Density-matrix conditions for an open chain of 7 sites in the extended Hubbard model

The seven sites have one orbital each, and the six bonds are 1–2–…–7. The Hamiltonian is H = −t Σ hᵢⱼ + U Σ nᵢ↑nᵢ↓ + V Σ (nᵢ − 1)(nⱼ − 1), where hᵢⱼ = Σσ (c†ᵢσ cⱼσ + h.c.) hops along a bond. Here t = 1, U = 4 and V = 1.5 on the bonds, so energies are in units of t.

We bound E₀, the lowest energy of this finite lattice model with five electrons and any spin, by minimizing ⟨H⟩ under conditions that every two-electron density matrix obeys. The dual solutions are verified in interval arithmetic.

Bounds are rounded outwards (lower ones down, upper ones up, after a tiny safety margin that can shift even round values). Gaps, gains and their percentages come from the printed numbers, and those marked ≤ are rounded up.

The one-electron levels are ±1.848, ±1.414, ±0.765 and 0, so five free electrons leave an open shell, with one in the orbital at −0.765. The best determinant found gives E₀ ≤ −5.307 and a Lanczos vector of spin 1/2 over 735 determinants gives E₀ ≤ −5.785, a correlation energy of 0.478.

Averaged over spin rotations and the symmetry (1↔7, 2↔6, 3↔5), the one- and two-electron density matrices have 353 distinct entries, which fix ⟨H⟩ and are tied by ⟨Σnᵢ⟩ = 5 and ⟨c†c(Σnᵢ − 5)⟩ = 0. Condition D asks for ⟨A†A⟩ ≥ 0 for every combination A of products cc, which gives blocks of 28 singlet and 21 triplet pairs. Alone, it lets all 10 electron pairs take the ground state of two electrons with the one-body terms divided by 4, after the products of charges are expanded. That energy is at least −2.1856 for a singlet and −2.1844 for a triplet, so E₀ ≥ 9 + 10×(−2.1856) = −12.8560. This puts 2.94 electrons in one orbital.

Q does the same for c†c†, and G for c†c less a constant, with 49 charge and 49 spin operators. T1 and T2 ask for ⟨A†A + AA†⟩ ≥ 0 with A made of ccc or of c†cc, in which three-electron terms cancel; T2 has 343 spin-½ and 147 spin-3/2 operators. Symmetry splits the blocks further.

conditions | largest block | seconds | E₀ ≥ | gap/correlation energy
DQ | 16 | 0.1 | −7.327 | 323%
DG | 25 | 0.2 | −6.071 | 60%
DQG | 25 | 0.3 | −6.011 | 47%
DQG + T1 | 56 | 0.6 | −5.911 | 26%
DQG + T2 terms within a bond | 25 | 0.3 | −6.011 | 47%
DQG + T2 terms on any two sites | 67 | 0.5 | −5.959 | 36%
DQG + T1 + T2 | 172 | 4.7 | −5.837 | 11%
DQG at Sᶻ = ½, without the spin average | 49 | 2.1 | −5.918 | 28%

The optima found violate the missing conditions by these lowest eigenvalues, for A with a unit vector of coefficients over distinct products of spin orbitals.

optimum | Q (singlet, triplet) | G (charge, spin) | T1 (spin ½, 3/2) | T2 (spin ½, 3/2)
D | −1.4, −1.4 | −3.5, −4.4 | −1.5, −1.5 | −4.4, −4.4
DQ | imposed | −1.1, −0.52 | −0.45, −0.25 | −1.1, −0.68
DG | −0.11, −0.0037 | imposed | −0.12, −0.027 | −0.14, −0.034
DQG | imposed | imposed | −0.028, −0.016 | −0.038, −0.025
DQG + T1 | imposed | imposed | imposed | −0.018, −0.015

A most violated T2 operator at the DQG optimum has 2%, 51% and 47% of its weight on one, two and three sites. Of the 0.174 that T1 and T2 gain together, T1 alone brings 57% and T2 within bonds 0%. Taking one block out of DQG lowers its unrounded bound by 1.296 for G's charge block, 0.338 for D's singlets, 0.101 for G's spin block, 0.060 for Q's singlets and 0.059 for D's triplets, and by under 0.001 for Q's triplets. Some of the uncertified optimal moments compare with the symmetry-averaged trial state's as follows.

moment | DQ | DQG | all five | trial state
⟨n₁⟩ | 0.420 | 0.575 | 0.565 | 0.563
⟨n₂⟩ | 0.756 | 0.836 | 0.845 | 0.849
⟨n₃⟩ | 0.870 | 0.705 | 0.694 | 0.687
⟨n₄⟩ | 0.907 | 0.768 | 0.791 | 0.801
⟨n₁↑n₁↓⟩ | 0.001 | 0.012 | 0.015 | 0.016
⟨n₂↑n₂↓⟩ | 0.011 | 0.117 | 0.134 | 0.140
⟨n₃↑n₃↓⟩ | 0.010 | 0.053 | 0.065 | 0.067
⟨n₄↑n₄↓⟩ | 0.010 | 0.056 | 0.069 | 0.071
⟨h₁₂⟩ | 0.821 | 1.199 | 1.215 | 1.234
⟨h₂₃⟩ | 0.444 | 1.111 | 1.152 | 1.170
⟨h₃₄⟩ | 0.304 | 0.980 | 0.987 | 0.987
⟨S₁·S₂⟩ | −0.022 | −0.187 | −0.180 | −0.179
⟨S₂·S₃⟩ | −0.030 | −0.215 | −0.187 | −0.178
⟨S₃·S₄⟩ | −0.031 | −0.178 | −0.165 | −0.160
natural occupation 2 | 1.104 | 1.846 | 1.858 | 1.876
natural occupation 3 | 1.085 | 0.971 | 0.983 | 0.994
natural occupation 4 | 0.862 | 0.150 | 0.127 | 0.112

As the electron number N varies, the first three rungs give these lower bounds.

N | best determinant | trial spin | E₀ ≤ | DQ | DG | DQG | last gap/correlation energy
2 | 0.15235 | 0 | 0.06160 | 0.06159 | 0.06159 | 0.06159 | ≤0.02%
3 | −2.803 | 1/2 | −2.998 | −3.334 | −3.055 | −3.042 | 23%
4 | −4.515 | 0 | −4.977 | −5.772 | −5.093 | −5.059 | 18%
5 | −5.307 | 1/2 | −5.785 | −7.327 | −6.071 | −6.011 | 47%
6 | −5.070 | 0 | −5.805 | −8.209 | −6.076 | −6.044 | 33%
7 | −4.009 | 1/2 | −4.639 | −9.001 | −4.834 | −4.812 | 27%